Model of an ion on sidebands of two modes with a Stark term and a Kerr term: bounds on ⟨b†b⟩

A doublet (σz = ±1, σ₊ = σ₋† = |↑⟩⟨↓|) couples to untruncated oscillators a and b. In units of a's quantum,
H = a†a + 1.25b†b + 0.25σz − 0.1σz a†a + 0.1a†²a² + 0.6(a²σ₊ + a†²σ₋) + 0.2(b†σ₊ + bσ₋).
Enclose ⟨b†b⟩ in the lowest of the states that H connects to |0,1,↓⟩ (no quanta in a, one in b).

Bounds are rounded outwards (lower ones down, upper ones up), and pivots are rounded down. Widths come from the printed numbers.

a²σ₊ annihilates |0,1,↓⟩, and b†σ₊ and a†²σ₋ alternately generate |0,1,↓⟩, |0,2,↑⟩, |2,2,↓⟩, |2,3,↑⟩, |4,3,↓⟩, …. In this chain d(n) = ⟨n|H|n⟩ and β(n) = ⟨n−1|H|n⟩², counting sites from 0.
|2j,j+1,↓⟩: d(2j) = 2j + 1.25(j+1) − 0.25 + 0.1(2j) + 0.1(2j)(2j−1) = 0.4j² + 3.25j + 1, β(2j) = 0.36(2j)(2j−1).
|2j,j+2,↑⟩: d(2j+1) = 2j + 1.25(j+2) + 0.25 − 0.1(2j) + 0.1(2j)(2j−1) = 0.4j² + 2.85j + 2.75, β(2j+1) = 0.04(j+2).
Thus d = 1, 2.75, 4.65, 6, 9.1, 10.05, 14.35, 14.9, … and β = 0, 0.08, 0.72, 0.12, 4.32, 0.16, 10.8, 0.2, ….

The lowest state is a trial state for H + εb†b, whose lowest level therefore obeys E(ε) ≤ E(0) + ε⟨b†b⟩. So E(0) is needed from above, and E(±ε) from below. The state ψ = (50, −9, 2) has Σψ² = 2585 and Σdψ² = 2500 + 222.75 + 18.6 = 2741.35, and the links subtract 2(450√0.08 + 18√0.72) ≥ 285.1, so ⟨H⟩ ≤ (2741.35 − 285.1)/2585 ≤ 0.9502. Its own value of b†b, (2500 + 162 + 8)/2585 ≈ 1.03, is no bound.

For ε = 0.05, d(2j) = 0.4j² + 3.3j + 1.05 and d(2j+1) = 0.4j² + 2.9j + 2.85. For any weight q > 0, a link can lower the energy by at most qψ(n)² + (β/q)ψ(n−1)², by a completed square. So H ≥ diag R, with R(n) = d(n) − q(n) − β(n+1)/q(n+1) and q(0) = 0. The weights q(2j) = 1.25(2j) and q(2j+1) = 1.25(j+2) give
R(2j) = 0.4j² + 3.3j + 1.05 − 1.25(2j) − 0.032 = 0.4j² + 0.8j + 1.018,
R(2j+1) = 0.4j² + 2.9j + 2.85 − 1.25(j+2) − 0.288(2j+1) = 0.4j² + 1.074j + 0.062.
Beyond site 3, R(n) ≥ R(5) = 3.81 ≥ x = 1.0015, so there the pivots of H − x, eliminated inwards by p(n) = d(n) − x − β(n+1)/p(n+1), are at least q(n). From q(4) = 5, rounding down:
p(3): 5.1485 − 4.32/5 → 4.2845
p(2): 3.7485 − 0.12/4.2845 → 3.7204
p(1): 1.8485 − 0.72/3.7204 → 1.6549
p(0): 0.0485 − 0.08/1.6549 → 0.0001
All are positive, so E(0.05) ≥ 1.0015.

For ε = −0.05, d(2j) = 0.4j² + 3.2j + 0.95 and d(2j+1) = 0.4j² + 2.8j + 2.65. The same q gives R(2j) = 0.4j² + 0.7j + 0.918 and R(2j+1) = 0.4j² + 0.974j − 0.138. Beyond site 3, R(n) ≥ R(5) = 3.41 ≥ x = 0.8983, and from q(4) = 5:
p(3): 4.9517 − 4.32/5 → 4.0877
p(2): 3.6517 − 0.12/4.0877 → 3.6223
p(1): 1.7517 − 0.72/3.6223 → 1.5529
p(0): 0.0517 − 0.08/1.5529 → 0.0001
So E(−0.05) ≥ 0.8983.

Hence ⟨b†b⟩ ≥ (1.0015 − 0.9502)/0.05 = 1.026 and ⟨b†b⟩ ≤ (0.9502 − 0.8983)/0.05 = 1.038. With more digits in the energies, and ⟨b†b⟩ ≈ 1.03 as the scale:
last site kept | ε | lower | upper | width/⟨b†b⟩
1 | ±0.1 | 0.94 | 1.12 | 0.17
1 | ±0.01 | 0.21 | 1.86 | 1.6
1 | ±0.001 | −7.2 | 9.3 | 16
3 | ±0.1 | 1.0297 | 1.0340 | 0.0042
3 | ±0.01 | 1.0307 | 1.0328 | 0.0020
3 | ±0.001 | 1.023 | 1.040 | 0.017
6 | ±0.1 | 1.0298 | 1.0339 | 0.0040
6 | ±0.01 | 1.03154 | 1.03195 | 4.0e-4
6 | ±0.001 | 1.031719 | 1.031760 | 4.0e-5

The curvature −E″(0) ≈ 0.040 adds about 0.040|ε| to the width at small ε, while errors in the energies are divided by |ε|. From the row with last site 6 and ε = ±0.001, 1.031719 ≤ ⟨b†b⟩ ≤ 1.031760.